Temple's inequality for hard-core bosons on a graph of six sites and seven bonds

The bonds ⟨ij⟩ are 1–2, 1–3, 1–4, 2–5, 3–5, 4–5, 5–6. N bosons, at most one to a site, have H = Σ [V nᵢnⱼ − t(bᵢ†bⱼ + bⱼ†bᵢ)]. Enclose the lowest eigenvalue E₀ for
  (a) N = 2; t = 1; V = 1
  (b) N = 2; t = 2; V = 3
  (c) N = 2; t = 2 on 5–6 and 1 elsewhere; V = −1

Bounds on energies and overlaps are rounded outwards (lower ones down, upper ones up). Percentages come from the rounded numbers as printed.

(a) No off-diagonal element is positive, so by Perron–Frobenius some ground state is nonnegative and has every symmetry. Up to the site permutations (2 3 4) and (2 3), the amplitudes (with their weights) are ψ₁ on 110000 (3), ψ₂ on 100010 (1), ψ₃ on 100001 (1), ψ₄ on 011000 (3), ψ₅ on 010010 (3), ψ₆ on 010001 (3), ψ₇ on 000011 (1). The weight w counts the configurations that share an amplitude. H is symmetric for the squared norm Σ wψ², and ⟨H⟩ = Σ wψ(Hψ)/Σ wψ². On the amplitudes, H acts as
  (Hψ)₁ = ψ₁ − ψ₂ − 2ψ₄
  (Hψ)₂ = −3ψ₁ − ψ₃ − 3ψ₅
  (Hψ)₃ = −ψ₂ − 3ψ₆
  (Hψ)₄ = −2ψ₁ − 2ψ₅
  (Hψ)₅ = −ψ₂ − 2ψ₄ + ψ₅ − ψ₆
  (Hψ)₆ = −ψ₃ − ψ₅ − ψ₇
  (Hψ)₇ = −3ψ₆ + ψ₇

Delete row and column 5. What is left maps (3, 5, 5, 3, 3, 3) to (−8, −14, −14, −6, −8, −6), so none of its levels is below the smallest entry-by-entry ratio of the second vector to the first (Barta). By interlacing, the second level of these equations is at least β = −14/5. Then ⟨(H − E₀)(H − β)⟩ ≥ 0 gives E₀ ≥ ⟨H⟩ − σ²/(β − ⟨H⟩), for a state of variance σ² with ⟨H⟩ < β (Temple), while E₀ ≤ ⟨H⟩.

ψ = (2, 4, 2, 2, 2, 1, 1) has Hψ = (−6, −14, −7, −8, −7, −5, −2), and
  ⟨ψ|ψ⟩ = 12 + 16 + 4 + 12 + 12 + 3 + 1 = 60
  ⟨ψ|Hψ⟩ = −36 − 56 − 14 − 48 − 42 − 15 − 2 = −213
  ⟨Hψ|Hψ⟩ = 108 + 196 + 49 + 192 + 147 + 75 + 4 = 771
So ⟨H⟩ = −213/60 = −3.55 and σ² = 771/60 − (213/60)² = 0.2475. In terms of the three sums, Temple's bound is (β⟨ψ|Hψ⟩ − ⟨Hψ|Hψ⟩)/(β⟨ψ|ψ⟩ − ⟨ψ|Hψ⟩), so E₀ ≥ [−(14/5)·(−213) − 771]/[−(14/5)·60 + 213] = −3.88.

ψ = (6, 13, 8, 7, 7, 5, 3) has Hψ = (−21, −47, −28, −26, −25, −18, −12), and
  ⟨ψ|ψ⟩ = 108 + 169 + 64 + 147 + 147 + 75 + 9 = 719
  ⟨ψ|Hψ⟩ = −378 − 611 − 224 − 546 − 525 − 270 − 36 = −2590
  ⟨Hψ|Hψ⟩ = 1323 + 2209 + 784 + 2028 + 1875 + 972 + 144 = 9335
So ⟨H⟩ = −2590/719 ≤ −3.6022 and σ² = 9335/719 − (2590/719)² ≈ 0.0073. Then E₀ ≥ [−(14/5)·(−2590) − 9335]/[−(14/5)·719 + 2590] ≥ −3.6114. This state's squared overlap with the ground state is at least (β − ⟨H⟩)/(β − E₀) (Eckart), and so by the lower bound at least 0.988.

Hence −3.6114 ≤ E₀ ≤ −3.6022, a gap of 0.26% of the trial energy's depth below the best unsymmetrized configuration (at 0). Numerically (uncertified) E₀ ≈ −3.60369, so the lower bound has 84% of the slack.

(b) Now
  (Hψ)₁ = 3ψ₁ − 2ψ₂ − 4ψ₄
  (Hψ)₂ = −6ψ₁ − 2ψ₃ − 6ψ₅
  (Hψ)₃ = −2ψ₂ − 6ψ₆
  (Hψ)₄ = −4ψ₁ − 4ψ₅
  (Hψ)₅ = −2ψ₂ − 4ψ₄ + 3ψ₅ − 2ψ₆
  (Hψ)₆ = −2ψ₃ − 2ψ₅ − 2ψ₇
  (Hψ)₇ = −6ψ₆ + 3ψ₇

Delete row and column 5. What is left maps (2, 4, 5, 2, 3, 3) to (−10, −22, −26, −8, −16, −9), so β = −11/2.

ψ = (2, 4, 3, 2, 2, 2, 1) has Hψ = (−10, −30, −20, −16, −14, −12, −9), and
  ⟨ψ|ψ⟩ = 12 + 16 + 9 + 12 + 12 + 12 + 1 = 74
  ⟨ψ|Hψ⟩ = −60 − 120 − 60 − 96 − 84 − 72 − 9 = −501
  ⟨Hψ|Hψ⟩ = 300 + 900 + 400 + 768 + 588 + 432 + 81 = 3469
So ⟨H⟩ = −501/74 ≤ −6.7702 and σ² = 3469/74 − (501/74)² ≈ 1.0418. Then E₀ ≥ [−(11/2)·(−501) − 3469]/[−(11/2)·74 + 501] = −1427/188 ≥ −7.5905.

ψ = (5, 12, 8, 6, 6, 5, 3) has Hψ = (−33, −82, −54, −44, −40, −34, −21), and
  ⟨ψ|ψ⟩ = 75 + 144 + 64 + 108 + 108 + 75 + 9 = 583
  ⟨ψ|Hψ⟩ = −495 − 984 − 432 − 792 − 720 − 510 − 63 = −3996
  ⟨Hψ|Hψ⟩ = 3267 + 6724 + 2916 + 5808 + 4800 + 3468 + 441 = 27424
So ⟨H⟩ = −3996/583 ≤ −6.8542 and σ² = 27424/583 − (3996/583)² ≈ 0.0594. Then E₀ ≥ [−(11/2)·(−3996) − 27424]/[−(11/2)·583 + 3996] ≥ −6.8981. This state's squared overlap with the ground state is at least 0.968.

Hence −6.8981 ≤ E₀ ≤ −6.8542, a gap of 0.64% of the trial energy's depth below the best unsymmetrized configuration (at 0). Numerically E₀ ≈ −6.8609, so the lower bound has 85% of the slack.

(c) Now
  (Hψ)₁ = −ψ₁ − ψ₂ − 2ψ₄
  (Hψ)₂ = −3ψ₁ − 2ψ₃ − 3ψ₅
  (Hψ)₃ = −2ψ₂ − 3ψ₆
  (Hψ)₄ = −2ψ₁ − 2ψ₅
  (Hψ)₅ = −ψ₂ − 2ψ₄ − ψ₅ − 2ψ₆
  (Hψ)₆ = −ψ₃ − 2ψ₅ − ψ₇
  (Hψ)₇ = −3ψ₆ − ψ₇

Delete row and column 5. What is left maps (2, 3, 3, 1, 1, 1) to (−7, −12, −9, −4, −4, −4), so β = −4.

ψ = (2, 4, 3, 2, 3, 2, 1) has Hψ = (−10, −21, −14, −10, −15, −10, −7), and
  ⟨ψ|ψ⟩ = 12 + 16 + 9 + 12 + 27 + 12 + 1 = 89
  ⟨ψ|Hψ⟩ = −60 − 84 − 42 − 60 − 135 − 60 − 7 = −448
  ⟨Hψ|Hψ⟩ = 300 + 441 + 196 + 300 + 675 + 300 + 49 = 2261
So ⟨H⟩ = −448/89 ≤ −5.0337 and σ² = 2261/89 − (448/89)² ≈ 0.0663. Then E₀ ≥ [−4·(−448) − 2261]/[−4·89 + 448] = −469/92 ≥ −5.0979.

ψ = (8, 16, 11, 8, 12, 8, 6) has Hψ = (−40, −82, −56, −40, −60, −41, −30), and
  ⟨ψ|ψ⟩ = 192 + 256 + 121 + 192 + 432 + 192 + 36 = 1421
  ⟨ψ|Hψ⟩ = −960 − 1312 − 616 − 960 − 2160 − 984 − 180 = −7172
  ⟨Hψ|Hψ⟩ = 4800 + 6724 + 3136 + 4800 + 10800 + 5043 + 900 = 36203
So ⟨H⟩ = −7172/1421 ≤ −5.0471 and σ² = 36203/1421 − (7172/1421)² ≈ 0.0034. Then E₀ ≥ [−4·(−7172) − 36203]/[−4·1421 + 7172] = −2505/496 ≥ −5.0505. This state's squared overlap with the ground state is at least 0.996.

Hence −5.0505 ≤ E₀ ≤ −5.0471, a gap of 0.084% of the trial energy's depth below the best unsymmetrized configuration (at −1). Numerically E₀ ≈ −5.04796, so the lower bound has 75% of the slack.